Ising model on the triangular lattice, with J₁, J₂, J₃ and J₆

The infinite triangular lattice consists of the integer points (x, y), with metric R² = x² + xy + y². Each site has a spin σ = ±1, and H = Σ J σᵢσⱼ, counting each pair once, with couplings labelled by symmetry class.

class | R² | example | pairs per site
1 | 1 | (0,0) to (1,0) | 3
2 | 3 | (0,0) to (1,1) | 3
3 | 4 | (0,0) to (2,0) | 3
6 | 12 | (0,0) to (2,2) | 3

Bound the ground-state energy per site, E₀, for (J₁, J₂, J₃, J₆) = (−3, 1, 1, 1), (3, 1, 2, 2), (5, −1, −1, 1), (3, 3, −2, 3), (3, 1, −1, 1), (−5, 4, 5, −2), (4, −3, 2, −4) and (2, 2, 1, 1).

With spatial averages C = ⟨σᵢσⱼ⟩, the energy per site is E = 3J₁C₁ + 3J₂C₂ + 3J₃C₃ + 3J₆C₆. An inequality that holds in every state of a small cluster can be averaged over all the cluster's symmetry images. That makes it a linear constraint on these moments in any configuration, periodic or not. Below, a, b, c, … are the values on a cluster's sites, in order, and brackets give the classes of their pairs. Each step adds a constraint that the last optimum violates, and minimizes E again. The steps were picked from a wider search, with the final certificate known.

For (−3, 1, 1, 1), E = −9C₁ + 3C₂ + 3C₃ + 3C₆. Term by term, E ≥ −18 at the moments (C₁, C₂, C₃, C₆) = (1, −1, −1, −1).
On the straight row a (0,0), b (1,0), c (2,0) [ab, bc in class 1; ac in 3], ⟨(a−b+c)²⟩ = 3 − 4C₁ + 2C₃ ≥ 1, as the sum is odd, so L₁ = 1 − 2C₁ + C₃ ≥ 0. It was −2 at the last optimum; now linear programming gives E ≥ −12 at (1, −1, 1, −1).
On the triangle a (0,0), b (1,0), c (1,1) [ab, bc in 1; ac in 2], (a−b+c)² ≥ 1 gives L₂ = 1 − 2C₁ + C₂ ≥ 0. It was −2; now E ≥ −9 at (0, −1, −1, −1).
On (2,−2), (−2,0), (0,2) [all pairs in class 6], (a+b+c)² ≥ 1 gives L₃ = 1 + 3C₆ ≥ 0. It was −2; now E ≥ −7 at (0, −1, −1, −1/3).
On (2,0), (0,1), (1,2) [all pairs in class 2], (a+b+c)² ≥ 1 gives L₄ = 1 + 3C₂ ≥ 0. It was −2; now E ≥ −6 at (1/3, −1/3, −1/3, −1/3).
The certificate is E + 6 = 3L₁ + (3/2)L₂ + L₃ + (1/2)L₄, in which no term is negative. From above, a search of periodic cells suggests σ = −1 only where y ≡ 0, 1 mod 4 (4-site cell). Per cell 4 of 12, 8 of 12, 8 of 12 and 8 of 12 pairs are antiparallel, which matches the optimum, so E₀ = −6.
Relative to the ordering energy (a uniformly random configuration’s energy minus this one’s), 6, the gap went 200%, 100%, 50%, 17%, 0, and dropping one constraint reopens it to 67% (L₁), 33% (L₂), 33% (L₃) or 17% (L₄). The simpler choice of σ = +1 everywhere has moments (1, 1, 1, 1), so the certificate's nonzero terms are L₃ = 4 and L₄ = 4, and it lies 4 + (1/2)·4 = 6 above the lower bound.

For (3, 1, 2, 2), E = 9C₁ + 3C₂ + 6C₃ + 6C₆. With L₁ to L₄, E ≥ −18 at (−1, −1/3, −1, −1/3).
On (0,0), (1,0), (0,1) [all pairs in class 1], (a+b+c)² ≥ 1 gives L₅ = 1 + 3C₁ ≥ 0. It was −2; now E ≥ −12 at (−1/3, −1/3, −1, −1/3).
On (0,0), (2,0), (0,2) [all pairs in class 3], (a+b+c)² ≥ 1 gives L₆ = 1 + 3C₃ ≥ 0. It was −2; now E ≥ −8 at (−1/3, −1/3, −1/3, −1/3).
On a (0,0), b (1,0), c (2,0), d (0,1), e (1,1) [ab, ad, bc, bd, be, ce, de in 1; ae, cd in 2; ac in 3], ⟨(a+b+c+d+e)²⟩ = 5 + 14C₁ + 4C₂ + 2C₃ ≥ 1, so L₇ = 2 + 7C₁ + 2C₂ + C₃ ≥ 0. It was −4/3; now E ≥ −44/7 at (−1/7, −1/3, −1/3, −1/3).
On a (0,0), b (2,0), c (1,1), d (0,2), e (2,2) [bc, cd in 1; ac, ce in 2; ab, ad, bd, be, de in 3; ae in 6], ⟨(a+b+c+d+e)²⟩ = 5 + 4C₁ + 4C₂ + 10C₃ + 2C₆ ≥ 1, so L₈ = 2 + 2C₁ + 2C₂ + 5C₃ + C₆ ≥ 0. It was −20/21; now E ≥ −6 at (−1/3, 1/3, −1/3, −1/3).
The certificate is E + 6 = (19/10)L₃ + (11/10)L₆ + (6/5)L₇ + (3/10)L₈. Take σ = −1 only where x − y ≡ 0, 1 mod 4 (4-site cell). Per cell 8 of 12, 4 of 12, 8 of 12 and 8 of 12 pairs are antiparallel, which matches the optimum, so E₀ = −6.
Relative to the ordering energy, 6, the gap went 200%, 100%, 33%, 4.8%, 0, and dropping one constraint reopens it to 54% (L₃), 6.7% (L₇) or 4.8% (L₈). Dropping just L₆ costs nothing. For general couplings the multipliers are (2J₁ − 7J₂ + 10J₆)/10 on L₃, (8J₁ − 33J₂ + 10J₃)/10 on L₆, (3J₁ − 3J₂)/5 on L₇ and (21J₂ − 6J₁)/10 on L₈. Varying J₂ alone, the proof holds for 6/7 ≤ J₂ ≤ 4/3.

For (5, −1, −1, 1), E = 15C₁ − 3C₂ − 3C₃ + 3C₆. With L₁ to L₈, E ≥ −12 at (−1/3, 1, 1, −1/3).
On (0,0), (1,1), (2,2) [ab, bc in 2; ac in 6], (a−b+c)² ≥ 1 gives L₉ = 1 − 2C₂ + C₆ ≥ 0. It was −4/3; now E ≥ −10 at (−1/3, 1/3, 1, −1/3).
On (−2,0), (0,0), (0,2) [ab, bc in 3; ac in 6], (a−b+c)² ≥ 1 gives L₁₀ = 1 − 2C₃ + C₆ ≥ 0. It was −4/3; now E ≥ −8 at (−1/3, 1, 1, 1).
On the sites of L₈, ⟨(b+c+d−a−e)²⟩ = 5 + 4C₁ − 4C₂ − 6C₃ + 2C₆ ≥ 1, so L₁₁ = 2 + 2C₁ − 2C₂ − 3C₃ + C₆ ≥ 0. It was −8/3; now E ≥ −22/3 at (−1/3, 1/3, 1/9, −1/3).
The certificate is E + 22/3 = (1/2)L₃ + (13/3)L₅ + (1/2)L₉ + L₁₁. Take σ = −1 only where x − y ≡ 0, 1, 3, 5, 8, 10 mod 12 (12-site cell). Per cell 24 of 36, 12 of 36, 16 of 36 and 24 of 36 pairs are antiparallel, which matches the optimum, so E₀ = −22/3.
Relative to the ordering energy, 22/3, the gap went 64%, 36%, 9.1%, 0, and dropping one constraint reopens it to 9.1% (L₃), 14% (L₅), 9.1% (L₉) or 9.1% (L₁₁). As C₃ = 1/9 + (2/9)L₅ + (1/3)L₉ − (1/3)L₁₁, any configuration within ε of E₀ has 1/9 − (1/3)ε ≤ C₃ ≤ 1/9 + (2/3)ε.

For (3, 3, −2, 3), E = 9C₁ + 9C₂ − 6C₃ + 9C₆. With L₁ to L₁₁, E ≥ −71/7 at (−5/21, −1/3, 1/3, −1/3).
On a (1,−1), b (0,0), c (1,0), d (2,0), e (0,1) [ab, ac, bc, be, cd, ce in 1; ad, ae, de in 2; bd in 3], ⟨(a+b+c+d+e)²⟩ = 5 + 12C₁ + 6C₂ + 2C₃ ≥ 1, so L₁₂ = 2 + 6C₁ + 3C₂ + C₃ ≥ 0. It was −2/21; now E ≥ −10 at (−2/9, −1/3, 1/3, −1/3).
On the centred hexagon a (1,0), b (2,0), c (0,1), d (1,1), e (2,1), f (0,2), g (1,2) [ab, ac, ad, bd, be, cd, cf, de, df, dg, eg, fg in 1; ae, af, bc, bg, cg, ef in 2; ag, bf, ce in 3], ⟨(a+b+c+d+e+f+g)²⟩ = 7 + 24C₁ + 12C₂ + 6C₃ ≥ 1, so L₁₃ = 1 + 4C₁ + 2C₂ + C₃ ≥ 0. It was −2/9; now E ≥ −19/2 at (−1/6, −1/3, 1/3, −1/3).
The certificate is E + 19/2 = (13/8)L₃ + (3/2)L₄ + (33/8)L₁₀ + (9/4)L₁₃. Take σ = −1 only at (0,−2), (1,−2), (0,0), (1,0), (1,1), (0,3), (1,3), (0,5), with periods (2,0), (−4,8) (16-site cell). Per cell 28 of 48, 32 of 48, 16 of 48 and 32 of 48 pairs are antiparallel, which matches the optimum, so E₀ = −19/2.
Relative to the ordering energy, 19/2, the gap went 6.8%, 5.3%, 0, and dropping one constraint reopens it to 34% (L₃), 24% (L₄), 25% (L₁₀) or 5.3% (L₁₃). For general couplings the multipliers are (4J₃ + 8J₆ − J₁)/8 on L₃, (2J₂ − J₁)/2 on L₄, (3J₁ − 12J₃)/8 on L₁₀ and 3J₁/4 on L₁₃. Varying J₂ alone, the proof holds for J₂ ≥ 3/2. Below 3/2 the structure is beaten by σ = −1 only where 3x − y ≡ 0, 1, 3, 6 mod 8 (8-site cell), with moments (−1/3, 0, 1/3, −1/3).

For (3, 1, −1, 1), E = 9C₁ + 3C₂ − 3C₃ + 3C₆. With L₁ to L₁₃, E ≥ −5 at (−1/3, 0, 1/3, −1/3).
The certificate is E + 5 = (1/4)L₃ + L₅ + (9/4)L₁₀ + (3/2)L₁₃. Take σ = −1 only where 3x − y ≡ 0, 1, 3, 6 mod 8 (8-site cell). Per cell 16 of 24, 12 of 24, 8 of 24 and 16 of 24 pairs are antiparallel, which matches the optimum, so E₀ = −5.
Relative to the ordering energy, 5, dropping one constraint reopens the gap to 6.7% (L₃), 20% (L₁₀) or 2.2% (L₁₃). Dropping just L₅ costs nothing. The simpler choice of σ = −1 only where y ≡ 0 mod 2 (2-site cell) has moments (−1/3, −1/3, 1, 1), so the certificate's nonzero term is L₃ = 4, and it lies (1/4)·4 = 1 above the lower bound.

For (−5, 4, 5, −2), E = −15C₁ + 12C₂ + 15C₃ − 6C₆. With L₁ to L₁₃, E ≥ −20 at (1/3, −1/3, −1/3, 1).
On (0,0), (1,0), (2,2) [ab in 1; bc in a further class 4, with R² = 7; ac in 6], (b+c−a)² ≥ 1 gives 1 − C₁ − C₆ + C₄ ≥ 0. On a (0,−1), b (0,0), c (1,0), d (2,0), e (−1,1) [ab, bc, be, cd in 1; ac, ae, ce in 2; bd in 3; ad, de in 4], ⟨(a−b+c−d+e)²⟩ = 5 − 8C₁ + 6C₂ + 2C₃ − 4C₄ ≥ 1, so 2 − 4C₁ + 3C₂ + C₃ − 2C₄ ≥ 0. Adding these two with weights 2 and 1 cancels C₄ and leaves L₁₄ = 4 − 6C₁ + 3C₂ + C₃ − 2C₆ ≥ 0. It was −4/3; now E ≥ −50/3 at (1/9, −1/3, −1/3, 1).
The certificate is E + 50/3 = (3/2)L₄ + (25/6)L₆ + (5/2)L₁₄ + (1 − C₆). Take σ = −1 only where x − y ≡ 0, 1, 2 mod 6 (6-site cell). Per cell 8 of 18, 12 of 18, 12 of 18 and 0 of 18 pairs are antiparallel, which matches the optimum, so E₀ = −50/3.
Relative to the ordering energy, 50/3, the gap went 20%, 0, and dropping one constraint reopens it to 4.3% (L₄), 16% (L₆) or 20% (L₁₄). As C₁ = 1/9 + (1/6)L₄ + (1/18)L₆ − (1/6)L₁₄ + (1/3)(1 − C₆), any configuration within ε of E₀ has 1/9 − (1/15)ε ≤ C₁ ≤ 1/9 + (1/3)ε.

For (4, −3, 2, −4), E = 12C₁ − 9C₂ + 6C₃ − 12C₆. With L₁ to L₁₄, E ≥ −27 at (−1/3, 1, −1/3, 1).
The certificate is E + 27 = 4L₅ + 2L₆ + 9(1 − C₂) + 12(1 − C₆). Take σ = +1 only where x − y ≡ 0 mod 3 (3-site √3×√3 cell). Per cell 6 of 9, 0 of 9, 6 of 9 and 0 of 9 pairs are antiparallel, which matches the optimum, so E₀ = −27.
Relative to the ordering energy, 27, dropping one constraint reopens the gap to 8.5% (L₅) or 12% (L₆). For general couplings the multipliers are J₁ on L₅, J₃ on L₆, −3J₂ on (1 − C₂) and −3J₆ on (1 − C₆). Varying J₆ alone, the proof holds for J₆ ≤ 0.

For (2, 2, 1, 1), E = 6C₁ + 6C₂ + 3C₃ + 3C₆. With L₁ to L₁₄, E ≥ −34/9 at (−1/27, −1/3, −5/27, −1/3).
On a (0,−2), b (2,−2), c (0,−1), d (1,−1), e (−2,0), f (−1,0), g (0,0), k (1,0), l (2,0), m (−1,1), o (0,1), p (−2,2), r (0,2), add these lines, whose means follow the arrows:
  ac + bd + cd + cf + cg + dg + dk + ef + fg + fm + gk + gm + go + kl + ko + mo + mp + or → 18C₁
  ad + af + bc + bk + ce + ck + cm + df + dl + do + em + fo + fp + km + kr + lo + mr + op → 18C₂
  ab + ae + ag + bg + bl + eg + ep + gl + gp + gr + lr + pr → 12C₃
  al + ap + be + br + er + lp → 6C₆
Over 2¹³ states the least sum is −10, so L₁₅ = 5 + 9C₁ + 9C₂ + 6C₃ + 3C₆ ≥ 0. It was −4/9; now E ≥ −18/5 at (−1/15, −1/3, −1/15, −1/3).
The certificate is E + 18/5 = (3/5)L₃ + (2/5)L₄ + (3/5)L₁₃ + (2/5)L₁₅. Take σ = −1 only where 2x − y ≡ 0, 1, 3, 6, 7, 9, 12, 14, 15, 18 mod 20 (20-site cell). Per cell 32 of 60, 40 of 60, 32 of 60 and 40 of 60 pairs are antiparallel, which matches the optimum, so E₀ = −18/5.
Relative to the ordering energy, 18/5, the gap went 4.9%, 0, and dropping one constraint reopens it to 20% (L₃), 11% (L₄), 4.9% (L₁₃) or 4.9% (L₁₅). As C₁ = −1/15 + (1/15)L₃ − (1/15)L₄ + (2/5)L₁₃ − (1/15)L₁₅, any configuration within ε of E₀ has −1/15 − (1/6)ε ≤ C₁ ≤ −1/15 + (2/3)ε.

The searches whose results were kept took 1 s.